Casimir bounds for a Heisenberg magnet in a field on an infinite decorated chain of three sites per cell

Site i has spin sᵢ and spin vector Sᵢ (ħ = 1). H is the sum of h over all shifts of the site numbers by multiples of 3. Enclose the ground-state energy per cell, e₀, for
  h = S₁·S₂ + S₁·S₃ + S₁·S₅ + S₂·S₄ + S₂·S₆ + S₃·S₅ − 5(S₁ᶻ + S₂ᶻ + S₃ᶻ), with all spins 1

Bounds are rounded outwards (lower ones down, upper ones up). Percentages come from the rounded numbers as printed.

Giving each term its own lowest eigenvalue, e₀ ≥ −27. Larger blocks can do better, and the addition of angular momenta solves some of them. Translates of a term count as the same term.

Two groups of sites whose spins add up to p and q have, at total spin S, a scalar product of at least [S(S+1) − p(p+1) − q(q+1)]/2. When a block's field μ equals one of its allowed values of S, S(S+1)/2 − μS is least there. Allowing single bonds to take shares of the field, write h as the sum of the left sides in
  −S₃ᶻ ≥ −1
  S₄·S₂ − (S₂ + S₄)ᶻ ≥ (2 − 2·2)/2 − 1 = −2
  S₁·S₂ − (S₁ + S₂)ᶻ ≥ −2
  S₁·S₃ − 2(S₁ + S₃)ᶻ ≥ (6 − 2·2)/2 − 4 = −3
  S₁·S₅ − (S₁ + S₅)ᶻ ≥ −2
  S₅·S₃ − (S₃ + S₅)ᶻ ≥ −2
  S₂·S₆ − (S₂ + S₆)ᶻ ≥ −2
The shared terms add up: −1 − 1·2 − 1 − 1 = −5 for S₃ᶻ; −1 − 1 − 1·2 − 1 = −5 for S₁ᶻ; −1 − 1 − 1 − 1 − 1 = −5 for S₂ᶻ. So e₀ ≥ −14.

Allowing stars (a site with some of its neighbours), write h as the sum of the left sides in
  (1/2)[S₄·S₂ − (S₂ + S₄)ᶻ] ≥ (1/2)[(2 − 2·2)/2 − 1] = −1
  (1/2)[S₁·S₂ − (S₁ + S₂)ᶻ] ≥ −1
  S₁·S₃ − (S₁ + S₃)ᶻ ≥ −2
  S₁·S₅ − (S₁ + S₅)ᶻ ≥ −2
  S₅·(S₃ + S₉) − 2(S₃ + S₅ + S₉)ᶻ ≥ (6 − 2 − 6)/2 − 4 = −5
  (1/2)[S₂·(S₁ + S₄) − 2(S₁ + S₂ + S₄)ᶻ] ≥ (1/2)[(6 − 2 − 6)/2 − 4] = −5/2
Here 1/2 + 1/2 = 1 for S₂·S₄, S₁·S₂; −1/2 − 1/2 − 1 − 1 − (1/2)·4 = −5 for S₁ᶻ; −1/2 − 1/2 − 1 − 1·2 − (1/2)·2 = −5 for S₂ᶻ; −1 − 1·4 = −5 for S₃ᶻ. So e₀ ≥ −27/2 = −13.5.

If the spins of two groups of sites add up to p ≥ q, the scalar product of their spin vectors is at least −q(p + 1). Over all pairs of a group with total spin S, Σ Sᵢ·Sⱼ = [S(S+1) − Σ sᵢ(sᵢ+1)]/2. Allowing fully connected groups, write h as the sum of the left sides in
  (3/26)[S₁·S₂ − (S₁ + S₂)ᶻ] ≥ (3/26)[(2 − 2·2)/2 − 1] = −3/13
  (2/13)S₄·(S₂ + S₅ + S₈) ≥ −(2/13)·1·4 = −8/13
  (9/26)[S₅·(S₁ + S₄) − 2(S₁ + S₄ + S₅)ᶻ] ≥ (9/26)[(6 − 2 − 6)/2 − 4] = −45/26
  (6/13)[S₅·(S₃ + S₉) − 3(S₃ + S₅ + S₉)ᶻ] ≥ (6/13)[(12 − 2 − 6)/2 − 9] = −42/13
  (9/26)[S₂·(S₁ + S₄) − 2(S₁ + S₂ + S₄)ᶻ] ≥ −45/26
  (1/26)[S₅·(S₃ + S₄ + S₉) − 3(S₃ + S₄ + S₅ + S₉)ᶻ] ≥ (1/26)[(12 − 2 − 12)/2 − 9] = −5/13
  (1/2)[S₁·S₃ + S₁·S₅ + S₃·S₅ − 2(S₁ + S₃ + S₅)ᶻ] ≥ (1/2)[(6 − 3·2)/2 − 4] = −2
  (1/2)[S₂·S₄ + S₂·S₆ + S₄·S₆ − 2(S₂ + S₄ + S₆)ᶻ] ≥ −2
Here 3/26 + 2/13 + 9/26 + 9/26 + 1/26 = 1 for S₁·S₂; −3/26 − (9/26)·4 − (9/26)·4 − (1/26)·3 − (1/2)·2 − (1/2)·2 = −5 for S₁ᶻ; −3/26 − (9/26)·2 − (6/13)·3 − (9/26)·2 − (1/26)·3 − (1/2)·2 − (1/2)·2 = −5 for S₂ᶻ; 2/13 + 9/26 + 1/2 = 1 for S₂·S₄, S₁·S₅; 6/13 + 1/26 + 1/2 = 1 for S₃·S₅, S₂·S₆; −(6/13)·6 − (1/26)·6 − (1/2)·2 − (1/2)·2 = −5 for S₃ᶻ; 1/2 + 1/2 = 1 for S₁·S₃. So e₀ ≥ −155/13 ≥ −11.9231.

Allowing bipartite blocks (two groups with every bond between them), write h as the sum of the left sides in
  (1/8)[S₅·(S₁ + S₃ + S₉) − 3(S₁ + S₃ + S₅ + S₉)ᶻ] ≥ (1/8)[(12 − 2 − 12)/2 − 9] = −5/4
  (1/4)[S₅·(S₃ + S₄ + S₉) − 3(S₃ + S₄ + S₅ + S₉)ᶻ] ≥ (1/4)[(12 − 2 − 12)/2 − 9] = −5/2
  (1/8)[S₅·(S₃ + S₇ + S₉) − 3(S₃ + S₅ + S₇ + S₉)ᶻ] ≥ −5/4
  (1/2)[S₁·S₃ + S₁·S₅ + S₃·S₅ − 2(S₁ + S₃ + S₅)ᶻ] ≥ −2
  (1/2)[S₂·S₄ + S₂·S₆ + S₄·S₆ − 2(S₂ + S₄ + S₆)ᶻ] ≥ −2
  (3/8)[(S₁ + S₄)·(S₂ + S₅) − 2(S₁ + S₂ + S₄ + S₅)ᶻ] ≥ (3/8)[(6 − 2·6)/2 − 4] = −21/8
Here 1/8 + 1/2 + 3/8 = 1 for S₁·S₅, S₂·S₄; 1/8 + 1/4 + 1/8 + 1/2 = 1 for S₃·S₅, S₂·S₆; −(1/8)·3 − (1/4)·3 − (1/8)·3 − (1/2)·2 − (1/2)·2 − (3/8)·4 = −5 for S₂ᶻ, S₁ᶻ; −(1/8)·6 − (1/4)·6 − (1/8)·6 − (1/2)·2 − (1/2)·2 = −5 for S₃ᶻ; 1/4 + (3/8)·2 = 1 for S₁·S₂; 1/2 + 1/2 = 1 for S₁·S₃. So e₀ ≥ −93/8 = −11.625.

For an upper bound, take coherent spins in a plane that contains the field, with sites 1 to 3 at 330°, 90°, 330° from the field in every cell. Each bond gives its coupling times sᵢsⱼ times a cosine, and each site its field term with sᵢ times a cosine. Leaving out any zeros, ⟨h⟩ = −1/2 + 1 − 1/2 − 1/2 − 1/2 − 1/2 − 5·(√3/2) − 5·(√3/2) = −3/2 − 5√3 ≤ −10.1602.

Hence −11.625 ≤ e₀ ≤ −10.1602, a gap of 14% of the trial energy's depth below the spectrum's mean (at 0).